How densely can fermions fill a Landau level with some angular momenta forbidden?

Fermions with three flavours occupy one Landau level of the infinite plane, with magnetic length 1, and m is a pair's relative angular momentum. We bound the greatest filling ν, in particles per flux quantum, at which (a) no pair has m = 1 or 3; (b) no pair has m = 1, 2 or 4; (c) no pair has m = 0, 1, 2, 3 or 4.

Ceilings on ν are rounded up, and ratios come from the printed numbers.

The guiding centres Rⱼ have a structure factor s = ⟨|Σⱼ exp(ik·Rⱼ)|²⟩/N ≥ 0, averaged over angles and without the mean density's peak. Write x = k² and [f] = ∫s f exp(−x/2) dx. A particle has on average aₘ = 2ν − 2(−1)ᵐ + [Lₘ] ≥ 0 partners of relative angular momentum m, with Laguerre's Lₘ(x). Swapping a pair's flavours gives −(−1)ᵐ, so the SU(3) generators' structure factor, also nonnegative, has moments [Lₘ]′ = 16/3 − (4/3)aₘ for even m and −16/3 + (2/3)aₘ for odd m. A nonnegative function has a nonnegative moment, and adding amplitudes until only ν is left caps ν. Interval arithmetic proves each inequality for all x ≥ 0.

(a) a₁ = a₃ = 0. Halperin's state, with powers 5 (like) and 4 (unlike), reaches ν = 3/13.
W = (172/375)L₀ + (187/750)L₁ + (1/6)L₂ + (31/375)L₃ + (31/750)L₄ = 749/750 − 0.996x + (497/750)x²/2 − 0.248x³/6 + (31/750)x⁴/24 ≥ 0
Y = 0.344L₀ + 0.187L₁ + 0.125L₂ + 0.062L₃ + 0.031L₄ = 0.749 − 0.747x + 0.497x²/2 − 0.186x³/6 + 0.031x⁴/24 ≥ 0

x | 0.5 | 1 | 2.5 | 4 | 7 | 9.5 | 15
W | 0.578 | 0.294 | 0.001 | 0.112 | 0.220 | 0.029 | 8.296
Y | 0.434 | 0.221 | 0.001 | 0.084 | 0.165 | 0.022 | 6.222

So 0 ≤ [W] + [Y]′ = 2.008 − (749/375)ν, and ν ≤ 1.0054.

(b) a₁ = a₂ = a₄ = 0. Laughlin's Π(zᵢ − zⱼ)³, in one flavour, reaches ν = 1/3.
W = 0.396L₀ + (17/75)L₁ + 0.225L₂ − (19/1500)L₃ + (61/375)L₄ = 2993/3000 − (967/750)x + 1.163x²/2 − 0.638x³/6 + (61/375)x⁴/24 ≥ 0
Y = 0.297L₀ + 0.134L₁ + 0.057L₂ + 0.019L₃ + 0.005L₄ = 0.512 − 0.325x + 0.144x²/2 − 0.039x³/6 + 0.005x⁴/24 ≥ 0

x | 0.5 | 1 | 2.1 | 4.3 | 5.7 | 11.6 | 15
W | 0.486 | 0.190 | 0.002 | 0.068 | 0.004 | 21.03 | 96.75
Y | 0.367 | 0.253 | 0.091 | 0.0002 | 0.015 | 0.057 | 0.446

So 0 ≤ [W] + [Y]′ = 2.238 − (2993/1500)ν, and ν ≤ 1.1217.

(c) a₀ = a₁ = a₂ = a₃ = a₄ = 0. Laughlin's Π(zᵢ − zⱼ)⁵, in one flavour, reaches ν = 1/5.
W = (3439/7500)L₀ + 0.25L₁ + 0.1666L₂ + 0.0832L₃ + 0.0415L₄ = 5999/6000 − 0.9988x + 0.6652x²/2 − 0.2492x³/6 + 0.0415x⁴/24 ≥ 0
Y = 0.0001L₀ ≥ 0

x | 0.5 | 1.2 | 2.5 | 4 | 6.8 | 9.5 | 15
W | 0.578 | 0.212 | 0.0002 | 0.111 | 0.225 | 0.003 | 8.217
Y | 0.0001 | 0.0001 | 0.0001 | 0.0001 | 0.0001 | 0.0001 | 0.0001

So 0 ≤ [W] + [Y]′ = 0.6674 − (5999/3000)ν, and ν ≤ 0.3338.

Optimized ceilings on ν follow, first from the pair constraints up to a given m, and last with one group of them left out.

Constraints | (a) | (b) | (c) | Time
m ≤ 3 | 1.5001 | – | – | 0.03 s
m ≤ 4 | – | 1.1172 | 0.3334 | 0.05 s
m ≤ 5 | 1.0001 | 1.1172 | 0.3334 | 0.06 s
m ≤ 7 | 0.9475 | 1.1082 | 0.3334 | 0.07 s
m ≤ 11 | 0.9158 | 1.0902 | 0.3241 | 0.1 s
m ≤ 15 | 0.9121 | 1.0569 | 0.3224 | 0.2 s
m ≤ 19 | 0.9117 | 1.0498 | 0.3222 | 0.2 s
m ≤ 18 without aₘ ≥ 0 | 0.9285 | 1.0914 | 0.3334 | –
m ≤ 19 without the flavour channel | none found | none found | 0.3222 | –

So the greatest filling lies (a) between 3/13 and 0.9117, a ratio of 3.95; (b) between 1/3 and 1.0498, a ratio of 3.15; (c) between 1/5 and 0.3222, a ratio of 1.61. With pair constraints alone, the relaxations' optima begin with these uncertified amplitudes, where 0 means under 0.0005:

m | 0 | 1 | 2 | 3 | 4 | 5 | 6 | 7 | 8 | 9
(a) aₘ | 2.47 | 0 | 0 | 0 | 1.58 | 8.42 | 2.32 | 3.05 | 0 | 1.47
(b) aₘ | 2.84 | 0 | 0 | 3.60 | 0 | 3.50 | 4.38 | 3.92 | 2.96 | 4.25
(c) aₘ | 0 | 0 | 0 | 0 | 0 | 5.26 | 0.70 | 0 | 0 | 0